Is there a gap in a qutrit chain with the move 11 ↔ 20?

Each site of an infinite chain has the states |0⟩, |1⟩, |2⟩, and H = Σhᵢ, where hᵢ acts on 2 consecutive sites as P₁ + 2P₂, with orthogonal projectors on
P₁: |11⟩ − 2|20⟩
P₂: the span of |00⟩, |10⟩, |12⟩
Bound Δ, the infimum of the positive spectrum over all finite defects and domain walls between zero-energy states.

All bounds are rounded outwards (lower ones down, upper ones up). The percentage width comes from the printed bounds, as does the percentage after “at least”, which is rounded down.

The moves conserve the count N(1) + 2N(2). Up to period 3, the repeating pattern on which no term acts is 2.

Upper bounds. H maps a finite defect in such patterns only to other shapes and positions of it, and any positive level among these is at least Δ. A search of thousands of defects for low levels gave these examples:
- …222 000 222… and …222 1100 222… form a closed class, which stays in place. On it 5H = [[24,−2], [−2,21]]. Here the lowest level is 4.
- …222 1 222… cannot move. On it H = 2.
- …222 0 222… and …222 11 222… form a closed class, which stays in place. On it 5H = [[4,−2], [−2,11]]. Here the lowest level is (15 − √65)/10 ≤ 0.693775.

On 3 sites, h₁+h₂ splits the strings on which it acts into connected classes:
000 (and 1 more with this spectrum): 4
001 (and 9 more with this spectrum): 2
011 020 (and 1 more with this spectrum): [[1,−2], [−2,4]]/5, eigenvalues 0, 1
110 200: [[11,−2], [−2,14]]/5, eigenvalues 2, 3
111 120 201: [[2,−2,−2], [−2,14,0], [−2,0,4]]/5, characteristic polynomial 25x³ − 100x² + 84x − 8, eigenvalues 0.109, 1.02, 2.87
112 202: [[11,−2], [−2,4]]/5, characteristic polynomial 5x² − 15x + 8, eigenvalues (15 − √65)/10, (15 + √65)/10

A short certificate, checked exactly, is M = 0.5{h₁,h₂} + 0.45{h₂,h₃} + 0.05{h₃,h₄} + 0.25{h₁,h₃} + 0.75{h₂,h₄} + {h₁,h₄} + ΣᵢΣ_P aᵢ(P) g(P) Pᵢ ≥ 0, where h = Σg(P) P:
projector | g | a₁, a₂, a₃, a₄ | g − Σa
P₁ | 1 | 0.13, 0.15, 0.07, 0.35 | 0.3
P₂ | 2 | 0.25, 0.8, 0.6, 0.05 | 0.3
The anticommutators have total weight 1 at each distance up to 3, as in H², and farther terms commute and have products ≥ 0. So the translates of M add up to at most H² − 0.3H, and Δ ≥ 0.3.

Lower bounds. Let εₘ be the least nonzero level of m consecutive terms with open ends. Terms more than 1 apart commute, so their products are ≥ 0, and ‖h‖ ≤ 2. Squaring the block and adding its translates, as Knabe did, then gives Δ ≥ (mεₘ − 2)/(m − 1), which no length below makes positive. More flexibly, a semidefinite program makes Σᵢⱼhᵢhⱼ/(m − |i − j|) − γΣhᵢ/m + Y⊗1 − 1⊗Y ≥ 0 on the block, where Y acts on the excited states of m − 1 terms, within each class of strings that they connect. Over all translates Y cancels and only distant products are missing, so H² ≥ γH and Δ ≥ γ.
m | largest matrix | εₘ ≥ | in the class of | unknowns in Y | γ | seconds
2 | 3 | 0.1089 | 111 | 4 | fails (≈ −0.51) | 0.01
3 | 5 | 0.1089 | 0111 | 26 | 0.615 | 0.1
4 | 8 | 0.1089 | 02111 | 109 | 0.693774 | 0.3
5 | 13 | 0.1089 | 022111 | – | not run | 0.07
6 | 21 | 0.1089 | 0222111 | – | not run | 0.2

What mattered at m = 4. Each version of that inequality is limited by a worst block state (uncertified), whose products at distance 0, 1, … add up to about the best γ, in units of its energy. With Y = 0 it has ≈0, ≈0, 37, 63% of its energy on successive terms (averaged over degenerate states), whereas Y forces equal shares.
version | % of its energy in the leading parts of h | products by distance | γ
Y = 0 | P₁: 66, P₂: 34 | 1.341, −1.636, ≈0, ≈0 | none
no products beyond distance 1 | P₁: 63, P₂: 37 | 1.365, −0.914 | 0.451
full | P₁: 81, P₂: 19 | 1.190, −0.496, ≈0, ≈0 | 0.693774

So 0.693774 ≤ Δ ≤ 0.693775, a width of under 0.001% of the upper bound. The level ε₆ ≤ 0.1090, with ≈0, ≈0, ≈0, ≈0, 33, 67% of its energy on successive terms (averaged over its degenerate states), lies at least 84% below Δ: the ends put it inside the bulk gap.